The second electron miniband of a CdZnSe/ZnSe superlattice with four layers in 8 nm

At zero in-plane momentum, an electron's envelope u(z) has H = −(d/dz) p (d/dz) + V, with p = (38.1/m) meV nm² for a relative mass m. These model layers repeat without end:

layer | material | d (nm) | V (meV) | m
1 | ZnSe | 0.5 | 250 | 0.16
2 | Cd0.3Zn0.7Se | 3 | 0 | 0.14
3 | ZnSe | 2 | 250 | 0.16
4 | Cd0.3Zn0.7Se | 2.5 | 0 | 0.14

Enclose miniband 2 for all Bloch vectors, in meV.

All bounds are rounded outwards (lower ones down, upper ones up). Widths, gaps and percentages come from the printed bounds.

A free (Neumann) cut lets u jump, so it can only lower the levels. A hard (Dirichlet) one forces u = 0, and can only raise them. Neither leaves any dependence on the Bloch vector. Cutting all four interfaces leaves boxes with levels V + p(jπ/d)², from j = 0 if free and j = 1 if hard. Here p ≈ 238.125, 272.143, 238.125, 272.143 and pπ²/d² ≈ 9401, 298.4, 587.5, 429.8. Rounded outwards, the free levels start 0, 0, 250 and the hard ones 299, 430, 838.

Cutting through the middles of layers 1 and 3 leaves two wells.

between layers | lowest free levels ≥ | lowest hard levels ≤
1 and 3 | 51.9, 275.8 | 156.5, 620.7
3 and 1 | 62.3, 333.4 | 202.3, 797.6

Sorted, these put miniband 2 in [62.3, 202.3] and miniband 3 above 275.8, which proves a gap between them.

Each level is certified by a count. A layer's solution with end values u and w gives ⟨H − E⟩ = a(u² + w²) − 2buw, where q = √(|E − V|/p), a = pq cot qd and b = pq/sin qd (hyperbolic if E < V). Adding these forms gives an exact Schur complement, a cyclic matrix in which neighbouring interfaces couple by −b (the last by +b if u is antiperiodic). So the levels below E number Σ ⌊qd/π⌋, over layers with E > V, plus that matrix's negative pivots (Wittrick–Williams).

By Floquet theory the bottom of miniband 2 is the second antiperiodic level. At E = 129.3, with p and q unrounded in the later columns:

layer | E − V | q | qd | a | b
1 | −120.7 | 0.7120 | 0.356 | 496.20 | 466.34
2 | 129.3 | 0.6893 | 2.068 | −101.77 | 213.41
3 | −120.7 | 0.7120 | 1.424 | 190.40 | 86.66
4 | 129.3 | 0.6893 | 1.723 | −28.82 | 189.79

From the interface before layer 1, the diagonal is 467.38, 394.43, 88.63, 161.58 and the corner entry 189.79. These rounded entries have pivots 467, −70.9, 731, 0.41, of the same signs as the exact ones, so the count is 0 + 1 = 1 and the bottom is above 129.3.

The top of miniband 2 is the second periodic level. At E = 178.4:

layer | E − V | q | qd | a | b
1 | −71.6 | 0.5483 | 0.274 | 488.12 | 470.34
2 | 178.4 | 0.8097 | 2.429 | −254.99 | 337.00
3 | −71.6 | 0.5483 | 1.097 | 163.36 | 98.17
4 | 178.4 | 0.8097 | 2.024 | −107.35 | 245.10

From the interface before layer 1, the diagonal is 380.77, 233.13, −91.63, 56.01 and the corner entry −245.10. These rounded entries have pivots 381, −348, 235, −0.39, of the same signs as the exact ones, so the count is 0 + 2 = 2 and the top is below 178.4.

Bisecting on the same count gives the levels for each choice of cut:

cut at | bottom ≥ | top ≤ | excess over the last row's width | time
every interface | 0 | 430 | 778% | –
every barrier | 62.3 | 202.3 | 186% | 0.2 s
middle of layer 1 only | 75 | 184 | 122% | 61 ms on average
middle of layer 2 only | 93 | 299 | 320% | –
middle of layer 3 only | 129.19 | 178.60 | 0.86% | –
middle of layer 4 only | 110 | 302 | 292% | –
no cut | 129.37 | 178.36 | – | 47 ms

The free cut in layer 1 loses about 54 at the bottom. Adding γu² just after it and subtracting γu² just before it changes nothing in the uncut crystal, but makes the bound 125.51 at γ = −410, 129.37 at γ = −830 and 127.92 at γ = −1700 meV nm. These γ are chosen from the uncut crystal's edge state, as about half, once and twice its p(du/dz)/u ≈ −825 there.

With no cut, the bottom is also at most 129.38 and the top at least 178.35, so the width lies in [48.97, 48.99]. Miniband 1 ends in [72.41, 72.42], so the gap below lies in [56.95, 56.97]. Miniband 3 starts in [301.16, 301.17], so the gap above lies in [122.80, 122.82].